Bound states of a network with seven attractive vertices and four leads

The wires are GH, IJ of length 1; AD, BE, CD, DH, EF of length 2; AB, BC, EG, FJ, GI of length 3. Half-infinite leads start at I (two of them) and J (two of them). A continuous ψ has the energy ∫ψ′² + Σαψ(vertex)², with α = −1 at A, B, C, D, F, G and H; α = 0 at E, I and J. Count the levels λ = −κ² below the continuum, and bound them.

Bounds on λ and κ are rounded outwards (lower ones down, upper ones up), and for the supersolution κ coth κℓ is rounded down and κ/sinh κℓ up. Percentages and factors come from the printed bounds, and are rounded up.

For given vertex values, named after the vertices, the least energy is approached with ψ linear on the wires and nearly constant on the leads:

−A²/6 + B²/6 − C²/6 + D²/2 + 4E²/3 − F²/6 + 2G²/3 + H²/2 + 4I²/3 + 4J²/3 − 2AB/3 − AD − 2BC/3 − BE − CD − DH − EF − 2EG/3 − 2FJ/3 − 2GH − 2GI/3 − 2IJ
= −(1/6)(A + 2B + 3D)² − (1/6)(C + 2B + 3D)² + (3/2)(B + 4D/3 − E/3)² + (5/6)(D + 4E/5 − 3H/5)² − (1/6)(F + 3E + 2J)² + (1/5)(H + 2E − 5G)² + (4/3)(E + 5G/4 + 3J/4)² − (77/12)(G + 4I/77 + 15J/77)² + (104/77)(I − 9J/13)² + (11/13)J².

With four negative squares, there are exactly four negative levels.

Cutting every wire at its midpoint lowers all levels, and forcing ψ = 0 at a vertex's neighbours raises the lowest. Either way, each attractive vertex is left at the centre of a star, whose κ solves one equation.

vertex | cut star | pinned star
A, C, F | κ[tanh(κ) + tanh(3κ/2)] = 1, κ ≤ 0.714 | κ[coth(2κ) + coth(3κ)] = 1, κ ≥ 0.323
B | κ[tanh(κ) + 2 tanh(3κ/2)] = 1, κ ≤ 0.544 | unbound: Σ1/ℓ = 7/6 ≥ 1
D | κ[3 tanh(κ)] = 1, κ ≤ 0.612 | unbound: Σ1/ℓ = 3/2 ≥ 1
G | κ[tanh(κ/2) + 2 tanh(3κ/2)] = 1, κ ≤ 0.589 | unbound: Σ1/ℓ = 5/3 ≥ 1
H | κ[tanh(κ/2) + tanh(κ)] = 1, κ ≤ 0.888 | unbound: Σ1/ℓ = 3/2 ≥ 1

So −0.789 ≤ λ₁ ≤ −0.104.

For given vertex values, the least energy plus κ²∫ψ² is a quadratic form. Its matrix Q has the diagonal α + κ×(leads) + Σκ coth κℓ and the off-diagonals −κ/sinh κℓ. At κ = 0.66, (κ coth κℓ, κ/sinh κℓ) is (1.141, 0.931) for ℓ = 1; (0.761, 0.380) for ℓ = 2; (0.685, 0.186) for ℓ = 3. Rounded down and applied to (40, 16, 40, 39, 7, 7, 33, 51, 3, 2), Q gives

A: 0.446×40 − 0.186×16 − 0.380×39 = 0.044
B: 1.131×16 − 0.186×(40 + 40) − 0.380×7 = 0.556
C: 0.446×40 − 0.186×16 − 0.380×39 = 0.044
D: 1.283×39 − 0.380×(40 + 40 + 51) = 0.257
E: 2.207×7 − 0.380×(16 + 7) − 0.186×33 = 0.571
F: 0.446×7 − 0.380×7 − 0.186×2 = 0.09
G: 1.511×33 − 0.186×(7 + 3) − 0.931×51 = 0.522
H: 0.902×51 − 0.380×39 − 0.931×33 = 0.459
I: 3.146×3 − 0.186×33 − 0.931×2 = 1.438
J: 3.146×2 − 0.186×7 − 0.931×3 = 2.197

Such a positive vector with no negative row (a supersolution) makes Q positive semidefinite, so λ₁ ≥ −0.4356. In general Q has one negative pivot for each level below −κ². Take the pivots from A to J.

At κ = 0.656 they are 0.441, 1.04, 0.407, 0.509, 2.02, 0.369, 1.48, 0.0088, 1.50, 2.01, and at 0.655 the negative one is I's −9.5, so −0.4304 ≤ λ₁ ≤ −0.4290.
At κ = 0.505 they are 0.216, 0.520, 0.111, −3.83, 1.75, 0.113, 1.14, 0.021, 0.896, 0.782, and at 0.504 the negative ones are D's −4.0 and J's −0.80, so −0.2551 ≤ λ₂ ≤ −0.2540.
At κ = 0.455 they are 0.149, 0.254, −0.094, 11.6, 1.61, 0.031, 0.918, −0.179, 2.73, 0.044, and at 0.454 the negative ones are C's −0.10, H's −0.18 and J's −0.097, so −0.20703 ≤ λ₃ ≤ −0.20611.
At κ = 0.324 they are 0.00034, −240, 0.00068, 1.86, 1.26, −0.173, 0.899, −0.588, 2.19, 2.14, and at 0.323 the negative ones are A's −0.00064, C's −0.0013, F's −0.17 and H's −0.59, so −0.10498 ≤ λ₄ ≤ −0.10432.

Against those upper bounds, κ² of the deepest cut stars overstates the binding energies by at most 84%, a factor of 2.1, a factor of 2.5 and a factor of 4.9, and the supersolution, with κ set just above the numerical ground state's, overstates the first by at most 1.6%.

With R the inverse of the zero-energy form's matrix, changing one α by −1/Rᵥᵥ makes that form singular, and a level passes through zero.

vertex | α | Rᵥᵥ | the count becomes
A | −1 | −34/11 | 3 for α ≥ −23/34 ≈ −0.676
B | −1 | 331/88 | 5 for α < −419/331 ≈ −1.27
C | −1 | −34/11 | 3 for α ≥ −23/34 ≈ −0.676
D | −1 | 31/22 | 5 for α < −53/31 ≈ −1.71
E | 0 | 67/88 | 5 for α < −88/67 ≈ −1.31
F | −1 | −85/88 | 3 for α ≥ 3/85 ≈ 0.0353
G | −1 | −1/11 | 3 for α ≥ 10
H | −1 | −13/22 | 3 for α ≥ 9/13 ≈ 0.692
I | 0 | 115/88 | 5 for α < −88/115 ≈ −0.765
J | 0 | 13/11 | 5 for α < −11/13 ≈ −0.846